Charge transfer with three strictly correlated electrons on 8 sites of a square lattice

A finite lattice model has three electrons, at most one per site. The sites are A (0,0), B (3,0), C (0,1), D (1,1), E (2,1), F (3,1), G (1,2), H (2,2):

  A     B
  C D E F
    G H

The Coulomb pair energy 60/r is rounded to w = 60, 42, 30, 27, 21, 20, 19 at squared distances r² = 1, 2, 4, 5, 8, 9, 10. For 0 ≤ x ≤ 0.7 the mean occupations are ρ = A 0.7 − x, B 0.3, C 0.3, D 0.4, E 0.7 − x, F x, G 0.5, H 0.1 + x. A plan is a mixture of configurations (lists of occupied sites) with these means, and V(x) is the least mean repulsion of any plan.

The pair energies are
   B  C  D  E  F  G  H
A 20 60 42 27 19 27 21
B    19 27 42 60 21 27
C       60 30 20 42 27
D          60 30 60 42
E             60 42 60
F                27 42
G                   60

Lower bounds. For a potential u on the sites, let c be the least of repulsion minus summed u over the 56 configurations. Averaging over a plan gives V(x) ≥ c + Σ u_i ρ_i(x), a line of slope u_F + u_H − u_A − u_E. Each u below is optimal at the stated x, and a configuration that attains c is in brackets.
1. At x = 0, u = (9, 0, 27, 56, 41, 3, 23, 17) has c = 129 − 106 = 23 (ADE) and Σuρ = 78.7 − 30x, so V ≥ 101.7 − 30x.
2. At x = 0.7, u = (0, 9, 16, 41, 50, 27, 53, 53) has c = 96 − 103 = −7 (AEG) and Σuρ = 90.7 + 30x, so V ≥ 83.7 + 30x.
3. Lines 1 and 2 cross at x = 0.3, where u = (0, 0, 18, 43, 43, 18, 23, 23) has c = 91 − 61 = 30 (ADF) and Σuρ = 66.5 − 2x, so V ≥ 96.5 − 2x.
4. Lines 1 and 3 cross at x ≈ 0.19, where u = (9, 0, 27, 50, 35, 3, 23, 17) has c = 91 − 62 = 29 (ADF) and Σuρ = 72.1 − 24x, so V ≥ 101.1 − 24x.
5. Lines 3 and 4 cross at x ≈ 0.21, where u = (2, 0, 20, 43, 41, 16, 23, 23) has c = 91 − 61 = 30 (ADF) and Σuρ = 67.1 − 4x, so V ≥ 97.1 − 4x.

Upper bounds. At both ends, and wherever the highest line changes, a plan attains it:
x = 0: 0.5 AEG + 0.2 BCD + 0.1 ADE + 0.1 ADH + 0.1 BCE costs 0.5·96 + 0.2·106 + 0.1·129 + 0.1·105 + 0.1·91 = 101.7.
Lines 1 and 4, x = 0.6/6 = 0.1: 0.4 AEG + 0.1 ADF + 0.1 ADH + 0.1 BCD + 0.1 BCE + 0.1 BDH + 0.1 CEG costs 0.4·96 + 0.1·91 + 0.1·105 + 0.1·106 + 0.1·91 + 0.1·96 + 0.1·114 = 98.7.
Lines 4 and 5, x = 4/20 = 0.2: 0.3 AEG + 0.2 ADF + 0.2 BDH + 0.2 CEG + 0.1 BCH costs 0.3·96 + 0.2·91 + 0.2·96 + 0.2·114 + 0.1·73 = 96.3.
Lines 5 and 3, x = 0.6/2 = 0.3: 0.3 AEG + 0.3 BDH + 0.1 ADF + 0.1 CEG + 0.1 CFG + 0.1 CFH costs 0.3·96 + 0.3·96 + 0.1·91 + 0.1·114 + 0.1·89 + 0.1·89 = 95.9.
Lines 3 and 2, x = 12.8/32 = 0.4: 0.3 AEG + 0.3 BDH + 0.2 CFG + 0.1 CFH + 0.1 DFH costs 0.3·96 + 0.3·96 + 0.2·89 + 0.1·89 + 0.1·114 = 95.7.
x = 0.7: 0.4 DFH + 0.3 BGH + 0.2 CFG + 0.1 CFH costs 0.4·114 + 0.3·108 + 0.2·89 + 0.1·89 = 104.7.
Mixing neighbouring plans attains it in between, so V is exact throughout. Its greatest sag below its end-to-end chord is 7.71, and relative to that the largest gap was 42% with 2 lines, 6.7% with 3 and 2.4% with 4.

At a kink two potentials are optimal, so their difference stops a combination of counts n from fluctuating:
x | slope | in every optimal plan
0.1 | −30 → −24 | n(DE) = 1
0.2 | −24 → −4 | 20n(F) + 13n(EH) + 7n(BG) = 20, and also n(BFG) = 1
0.3 | −4 → −2 | n(EF) − n(AC) = 0
0.4 | −2 → 30 | 32n(GH) + 11n(BF) + 9n(E) + 2n(A) = 43, and also n(GH) = 1
For any bias b between −2 and 30, V(x) − bx is least at x = 0.4.